Temple–Kato bounds from the top down for a sech-type well on the line

A particle on the line has H = −d²/dx² + V with V = −36 sech²x + 16 sech⁴x (ħ²/2m = 1). E₀ < E₁ < … are its levels among even states. Starting from a crude lower bound on E₂, enclose E₁ and then E₀.

Bounds are rounded outwards (lower ones down, upper ones up), and energy variances are rounded up. Gaps and percentages come from the rounded numbers as printed.

Put y = sech²x ∈ (0, 1], so that y′ = −2y tanh x, tanh²x = 1 − y and V = 16y² − 36y.

Let E₂ mean the edge of the continuum if there is no third level. The Pöschl–Teller potential V₀ = −30y has levels eₙ = −(5 − 2n)² for n < 5/2, and a continuum from 0. Since
  V − V₀ + 3/5 = 3/5 − 6y + 16y² = 15(y − 1/5)² + y² ≥ 0
min–max gives E₂ ≥ −1 − 3/5 = −8/5.

Write η for a state's mean energy and σ² for its variance. For χ = (1/y − 6/5)φ with φ = sech⁴x, (H + 7)χ = (3/y − 96/5 + 176y/5 − 96y²/5)φ. Averaging over the normalized φ², ⟨yⁿ⁺¹⟩/⟨yⁿ⟩ = 2(n + 4)/(2n + 9), so ⟨1/y²⟩ = 35/24, ⟨1/y⟩ = 7/6, ⟨y⟩ = 8/9, ⟨y²⟩ = 80/99, ⟨y³⟩ = 320/429 and ⟨y⁴⟩ = 896/1287. Then
  ‖χ‖² = ⟨1/y² − 12/(5y) + 36/25⟩ = 35/24 − 14/5 + 36/25 = 59/600
  (χ, (H + 7)χ) = ⟨3/y² − 114/(5y) + 1456/25 − 1536y/25 + 576y²/25⟩ = 35/8 − 133/5 + 1456/25 − 4096/75 + 1024/55 = 131/6600
  ‖(H + 7)χ‖² = ⟨9/y² − 576/(5y) + 14496/25 − 36672y/25 + 49408y²/25 − 33792y³/25 + 9216y⁴/25⟩ = 105/8 − 672/5 + 14496/25 − 97792/75 + 790528/495 − 65536/65 + 917504/3575 = 991/10296
so η₁ = −7 + (131/6600)/(59/600) = −4412/649 and σ₁² = (991/10296)/(59/600) − (131/649)² < 0.939. As (H − E₁)(H + 8/5) ≥ 0, E₁ ≥ −4412/649 − 0.939/(−8/5 + 4412/649) > −6.979.

Now E₁ ≥ −7 serves in Temple's inequality for the lowest level. For ψ = φ = sech³x, (H + 9)ψ = (16y² − 24y)φ. Averaging over the normalized φ², ⟨yⁿ⁺¹⟩/⟨yⁿ⟩ = 2(n + 3)/(2n + 7), so ⟨y⟩ = 6/7, ⟨y²⟩ = 16/21, ⟨y³⟩ = 160/231 and ⟨y⁴⟩ = 640/1001. Then
  (ψ, (H + 9)ψ) = ⟨−24y + 16y²⟩ = −144/7 + 256/21 = −176/21
  ‖(H + 9)ψ‖² = ⟨576y² − 768y³ + 256y⁴⟩ = 3072/7 − 40960/77 + 163840/1001 = 70656/1001
so η = −9 − 176/21 = −365/21 and σ² = 70656/1001 − (176/21)² < 0.346. Thus E₀ ≥ −365/21 − 0.346/(−7 + 365/21) > −17.415.

Since E₀ ≤ −365/21, also (H + 365/21)(H − E₁) ≥ 0, and χ gives Kato's E₁ ≤ −4412/649 + 0.939/(−4412/649 + 365/21) < −6.709.

So −17.415 ≤ E₀ ≤ −17.380, a gap of 1.3% of the zero-point energy (2.60). Numerically (uncertified) E₀ ≈ −17.3996. On the same scale the lower bound misses it by 0.59%, and the upper by 0.75%. The interval −6.979 ≤ E₁ ≤ −6.709, around the numerical −6.8503, is 2.6% of the numerical spacing.